Barta bounds for the 7hφ level of CB¹⁰⁺ at R = 4

An electron in ℝ³ has H = −½Δ − 6/r_A − 5/r_B in atomic units, with A and B fixed 4 apart. With ξ = (r_A+r_B)/4 and η = (r_B−r_A)/4, 7hφ is ρ³e^(3iφ)f(ξ)g(η), in cylindrical ρ and φ, where f has one node and g has 2 nodes. We enclose its energy E without any integral.

Bounds are rounded outwards (lower ones down, upper ones up). Gaps come from the printed bounds.

For E = −(1/8)p², 2r_Ar_B(H−E) acts on fg as the sum of
X = −(ξ²−1)∂² − 8ξ∂ + p²(ξ²−1) − 44ξ and Y = −(1−η²)∂² + 8η∂ + p²(1−η²) − 4η.
X's second eigenvalue α and Y's third β grow with p and cancel at 7hφ, so α + β ≥ 0 at some p proves E ≥ −(1/8)p². Barta's inequality, applied between the nodes, keeps them within the ranges of Xf/f and Yg/g for trial functions with the right numbers of nodes. These ratios have poles unless Xf and Yg vanish at the nodes.

From below, take p = 3.11, t = (ξ−1)/(ξ+1) in [0,1), and f = (ξ+1)^(3.08) e^(−3.11ξ)h(t). Then Xf/f has the term (6.22×7.08 − 44)ξ ≥ 0.0376, and the rest is −31.4776 − 18.7264t − [t(1−t)²h″ + (4 − 8.28t − 8.16t²)h′]/h. Put h = (t−0.371)exp(∫v dt) with v ≈ 0.6644, which makes Xf vanish at 0.371. That makes the rest
−23.3533 − 3.3425t + 4.9751t² − 0.4414t³,
whose turning and end values are −23.3533 at t = 0, −23.9327 at 0.35 and −22.1621 at 1. Adding the ξ term's 0.0376, α ≥ −23.896.
Put g = (η+0.29)(η−0.42)exp(∫v dη) with v = ℓ + (η+0.29)(η−0.42)(−0.04), where ℓ ≈ 0.3418 + 0.6893η has the least degree that makes Yg vanish at −0.29 and 0.42. Then Yg/g = 9.6721 − 4η − 9.6721η² − (1−η²)(0.8148 + 0.4016η + 0.4547η² − 0.0556η³ + 0.0016η⁴) + 8η(0.3467 + 0.6945η − 0.04η²) − (−15.6802 − 1.7066η − 2.7678η² + 0.16η³), the last bracket coming from differentiating the factor (η+0.29)(η−0.42). That is
24.5376 + 0.0788η − 0.9878η² − 0.0228η³ + 0.4531η⁴ − 0.0556η⁵ + 0.0016η⁶,
whose turning and end values are 24.0040 at η = −1, 24.0026 at −0.98, 24.5391 at 0.04 and 24.0048 at 1. So β ≥ 24.002, α + β ≥ 0.106, and E ≥ −(1/8)(3.11)² ≥ −1.210. Here and below, coefficients are shown rounded, but each step and value uses the exact ones.

From above, take p = 3.05, and f = (ξ+1)^(3.21) e^(−3.05ξ)h(t). Then Xf/f has the term (6.1×7.21 − 44)ξ ≤ −0.019, and the rest is −32.421 − 19.934t − [t(1−t)²h″ + (4 − 7.78t − 8.42t²)h′]/h. Put h = (t−0.38)exp(∫v dt) with v ≈ 0.590, which makes Xf vanish at 0.38. That makes the rest
−24.253 − 5.364t + 4.480t² − 0.348t³,
whose turning and end values are −24.253 at t = 0, −25.942 at 0.65 and −25.485 at 1. Adding the ξ term's −0.019, α ≤ −24.27.
Put g = (η+0.29)(η−0.42)exp(∫v dη) with v ≈ 0.342 + 0.689η, which makes Yg vanish at −0.29 and 0.42. Then Yg/g = 9.303 − 4η − 9.303η² − (1−η²)(0.806 + 0.471η + 0.475η²) + 8η(0.342 + 0.689η) − (−15.691 − 1.547η − 2.757η²)
= 24.187 − 0.190η − 0.699η² + 0.471η³ + 0.475η⁴,
whose turning and end values are 23.681 at η = −1, 24.199 at −0.12, 23.982 at 0.64 and 24.244 at 1. So β ≤ 24.25, α + β ≤ −0.02, and E ≤ −(1/8)(3.05)² ≤ −1.162.

At p = 3.11, α's floor −23.896 becomes −28.49 with the node 0.371 at 0.361 and −25.59 with the node 0.371 at 0.381. At p = 3.11, β's floor 24.002 becomes 22.02 with the node −0.29 at −0.34, 16.79 with the node −0.29 at −0.24, 15.86 with the node 0.42 at 0.37, 21.52 with the node 0.42 at 0.47 and 23.68 without the coefficient −0.04. Without (ξ+1)^(3.08), Xf/f would fall like −19.12ξ and give no bound.

Tuning p, the nodes and the polynomials in the two exponents, of the listed degrees in t and η, gives these bounds on E. It starts from a fit to the finite-difference results below. The slack is how far the floors lie under α and β at the true p.
degrees | lower | upper | gap/(−E) | slack under α, β | time
1, 2 | −1.202 | −1.173 | 2.4% | 0.1, 0.08 | 0.1 s
1, 3 | −1.201 | −1.174 | 2.3% | 0.1, 0.03 | 0.1 s
2, 4 | −1.1973 | −1.1959 | 0.12% | 0.03, 0.004 | 0.2 s
2, 5 | −1.1972 | −1.1960 | 0.10% | 0.03, 0.002 | 0.2 s
3, 6 | −1.19652 | −1.19638 | 0.012% | 0.0004, 7×10⁻⁵ | 0.2 s
4, 8 | −1.1965052 | −1.1965008 | 0.00037% | 0.0001, 3×10⁻⁶ | 0.2 s
5, 10 | −1.19650271 | −1.19650223 | 4.0×10⁻⁵% | 4×10⁻⁶, <10⁻⁶ | 0.3 s

Finite differences, uncertified, give E ≈ −1.19650 and α = −β ≈ −24.21, with f vanishing at t ≈ 0.374 and g vanishing at η ≈ −0.293 and 0.421.